Interstitial ordering on the hexagonal lattice of chains, with a hard core, V₂, V₃ and V₄

The infinite hexagonal lattice of chains consists of the integer points (x, y, z), with metric R² = 3x² + 3xy + 3y² + 2z². Each site has an occupation n = 0 or 1, and H = Σ V nᵢnⱼ, counting each pair once, with couplings labelled by symmetry class. No two particles may form a pair of class 1. The particles model guest atoms in the octahedral holes of an hcp metal, ignoring any lower symmetry of the host.

class | R² | example | pairs per site
1 | 2 | (0,0,0) to (0,0,1) | 1
2 | 3 | (0,0,0) to (1,0,0) | 3
3 | 5 | (0,0,0) to (1,0,1) | 6
4 | 8 | (0,0,0) to (0,0,2) | 1

Bound the least energy per site E₀ at each filling θ from 0 to close packing, for (V₂, V₃, V₄) = (4, −3, 1), (1, 1, 1), (6, 3, 2), (12, 7, −3), (3, 2, 3) and (4, 1, −1).

With spatial averages θ = ⟨n⟩ and P = ⟨nᵢnⱼ⟩, the energy per site is E = 3V₂P₂ + 6V₃P₃ + V₄P₄. An inequality that holds in every state of a small cluster can be averaged over all the cluster's symmetry images. That makes it a linear constraint on these moments in any configuration, periodic or not. Below, a, b, c, … are the values on a cluster's sites, in order, and brackets give the classes of their pairs. Coexisting domains of two structures attain the chord between their points (θ, E). Kanamori's method proves a chord to be E₀ by writing E minus the chord as a sum of nonnegative terms.

For (4, −3, 1), E = 12P₂ − 18P₃ + P₄. A search of periodic cells suggests these structures, with moments (θ, P₂, P₃, P₄):
I: the empty lattice; (0, 0, 0, 0); E = 0
II: particles only where x − y − z ≡ 0 mod 3 (3-site cell); (1/3, 0, 1/6, 0); E = −3
III: particles only where y + z ≡ 0 mod 2 (2-site cell); (1/2, 1/6, 1/3, 1/2); E = −7/2

On the triangle a (0,0,0), b (0,1,0), c (1,0,1) [ab in class 2; ac, bc in 3], the integer N = a+b−c has ⟨N⟩ = θ and ⟨N²⟩ = 3θ + 2P₂ − 4P₃, so N(N−1) ≥ 0 gives L₁ = θ + P₂ − 2P₃ ≥ 0.
Chord I–II is exact, as E + 9θ = 9L₁ + 3P₂ + P₄ ≥ 0.
On the straight row a (0,0,0), b (0,0,1), c (0,0,2) [ab, bc excluded; ac in 4], (a+b+c−1)(a+b+c−2) ≥ 0 gives L₂ = 1 − 3θ + P₄ ≥ 0.
On the rectangle a (0,0,0), b (1,0,0), c (0,0,1), d (1,0,1) [ac, bd excluded; ab, cd in 2; ad, bc in 3], N = a+b+c+d has ⟨N⟩ = 4θ and ⟨N²⟩ = 4θ + 4P₂ + 4P₃, so (N−1)(N−2) ≥ 0 gives L₃ = 1 − 4θ + 2P₂ + 2P₃ ≥ 0.
Chord II–III is exact, as E − (−3θ − 2) = 10L₁ + L₂ + L₃ ≥ 0.
On (0,0,0), (0,0,2) [in class 4], L₄ = ⟨b(1−a)⟩ = θ − P₄ ≥ 0.
Also 1/2 − θ = (1/2)L₂ + (1/2)L₄, so III is close-packed.

So at chemical potential μ the ground state has θ = 1/3 for −9 < μ < −3. A linear program at fixed θ also bounds E₀, starting from the range that the one-site moment leaves each term alone (Fréchet's inequalities). The table gives its bound at the θ of II and III as larger clusters are admitted, and the worst gap there, relative to |E| = 7/2 of III.

θ | 1/3 | 1/2 | gap
each term alone (Fréchet) | −6 | −9 | 157%
plus L on ≤ 3 sites | −3 | −4 | 14%
plus L on ≤ 4 sites | −3 | −7/2 | 0

For (1, 1, 1), E = 3P₂ + 6P₃ + P₄. The candidates are:
I: θ = 0, E = 0
IV: particles only where 2x − 2y − z ≡ 0 mod 6 (6-site cell); (1/6, 0, 0, 0); E = 0
V: particles only where 2y + z ≡ 0 mod 4 (4-site cell); (1/4, 1/12, 0, 0); E = 1/4
VI: particles only where 2x − 2y − z ≡ 0, 2 mod 6 (6-site cell); (1/3, 1/6, 0, 1/6); E = 2/3
VII: particles only where z ≡ 0 mod 2 (2-site cell); (1/2, 1/2, 0, 1/2); E = 2

Chord I–IV is exact, as E = 3P₂ + 6P₃ + P₄ ≥ 0.
On a (0,0,0), b (1,0,0), c (0,1,0), d (0,0,1), e (1,0,1), f (0,1,1) [ad, be, cf excluded; ab, ac, bc, de, df, ef in 2; ae, af, bd, bf, cd, ce in 3], N = a+b+c+d+e+f has ⟨N⟩ = 6θ and ⟨N²⟩ = 6θ + 12P₂ + 12P₃, so (N−1)(N−2) ≥ 0 gives L₅ = 1 − 6θ + 6P₂ + 6P₃ ≥ 0.
Chord IV–V is exact, as E − (3θ − 1/2) = (1/2)L₅ + 3P₃ + P₄ ≥ 0.
On a (0,0,−1), b (0,0,0), c (1,0,0), d (0,1,0), e (0,0,1) [ab, be excluded; bc, bd, cd in 2; ac, ad, ce, de in 3; ae in 4], N = a+b+c+d+e has ⟨N⟩ = 5θ and ⟨N²⟩ = 5θ + 6P₂ + 8P₃ + 2P₄, so (N−1)(N−2) ≥ 0 gives L₆ = 1 − 5θ + 3P₂ + 4P₃ + P₄ ≥ 0.
Chord V–VI is exact, as E − (5θ − 1) = L₆ + 2P₃ ≥ 0.
On a (0,0,−1), b (0,0,0), c (1,0,0), d (0,0,1) [ab, bd excluded; bc in 2; ac, cd in 3; ad in 4], N = a+b+c+d has ⟨N⟩ = 4θ and ⟨N²⟩ = 4θ + 2P₂ + 4P₃ + 2P₄, so (N−1)(N−2) ≥ 0 gives L₇ = 1 − 4θ + P₂ + 2P₃ + P₄ ≥ 0.
Chord VI–VII is exact, as E − (8θ − 2) = L₃ + L₇ + 2P₃ ≥ 0.
So θ = 1/6 for 0 < μ < 3, θ = 1/4 for 3 < μ < 5 and θ = 1/3 for 5 < μ < 8.

For (6, 3, 2), E = 18P₂ + 18P₃ + 2P₄. The candidates are:
I: θ = 0, E = 0
IV: θ = 1/6, E = 0
II: θ = 1/3, E = 3
III: θ = 1/2, E = 10

Chord I–IV is exact, as E = 18P₂ + 18P₃ + 2P₄ ≥ 0.
Chord IV–II is exact, as E − (18θ − 3) = 3L₅ + 2P₄ ≥ 0.
Chord II–III is exact, as E − (42θ − 11) = 2L₂ + 9L₃ ≥ 0.
So θ = 1/6 for 0 < μ < 18 and θ = 1/3 for 18 < μ < 42. At θ = 1/2 the linear program's bound, with Fréchet's inequalities always kept, drops from 10 to 28/3 without L₂ and 7 without L₃. No other single L matters there.

For (12, 7, −3), E = 36P₂ + 42P₃ − 3P₄. The candidates are:
I: θ = 0, E = 0
VIII: particles only where 2x − 2y + 3z ≡ 0 mod 6 (6-site cell); (1/6, 0, 0, 1/6); E = −1/2
IX: particles only where 2x − 2y + 3z ≡ 0, 2 mod 6 (6-site cell); (1/3, 1/6, 0, 1/3); E = 5
VII: θ = 1/2, E = 33/2

Chord I–VIII is exact, as E + 3θ = 3L₄ + 36P₂ + 42P₃ ≥ 0.
Chord VIII–IX is exact, as E − (33θ − 6) = 3L₄ + 6L₅ + 6P₃ ≥ 0.
Chord IX–VII is exact, as E − (69θ − 18) = 18L₃ + 3L₄ + 6P₃ ≥ 0.
So θ = 1/6 for −3 < μ < 33 and θ = 1/3 for 33 < μ < 69. At θ = 1/2 the linear program's bound drops from 33/2 to 23/2 without L₃. No other single L matters there.

For (3, 2, 3), E = 9P₂ + 12P₃ + 3P₄. The candidates are:
I: θ = 0, E = 0
IV: θ = 1/6, E = 0
V: θ = 1/4, E = 3/4
II: θ = 1/3, E = 2
VII: θ = 1/2, E = 6

Chord I–IV is exact, as E = 9P₂ + 12P₃ + 3P₄ ≥ 0.
Chord IV–V is exact, as E − (9θ − 3/2) = (3/2)L₅ + 3P₃ + 3P₄ ≥ 0.
Chord V–II is exact, as E − (15θ − 3) = 3L₆ ≥ 0.
Chord II–VII is exact, as E − (24θ − 6) = 3L₃ + 3L₇ ≥ 0.
So θ = 1/6 for 0 < μ < 9, θ = 1/4 for 9 < μ < 15 and θ = 1/3 for 15 < μ < 24. At θ = 1/2 the linear program's bound drops from 6 to 5 without L₃. No other single L matters there.

For (4, 1, −1), E = 12P₂ + 6P₃ − P₄. The candidates are:
I: θ = 0, E = 0
VIII: θ = 1/6, E = −1/6
X: particles only where 2x − 2y + 3z ≡ 0, 1 mod 6 (6-site cell); (1/3, 0, 1/6, 1/3); E = 2/3
III: θ = 1/2, E = 7/2

Chord I–VIII is exact, as E + θ = L₄ + 12P₂ + 6P₃ ≥ 0.
Chord VIII–X is exact, as E − (5θ − 1) = L₄ + L₅ + 6P₂ ≥ 0.
Chord X–III is exact, as E − (17θ − 5) = 2L₁ + 5L₃ + L₄ ≥ 0.
So θ = 1/6 for −1 < μ < 5 and θ = 1/3 for 5 < μ < 17. At θ = 1/2 the linear program's bound drops from 7/2 to 5/2 without L₁ and 11/6 without L₃. No other single L matters there.

The searches whose results were kept took 0.03 s, with candidate clusters and inequalities already listed.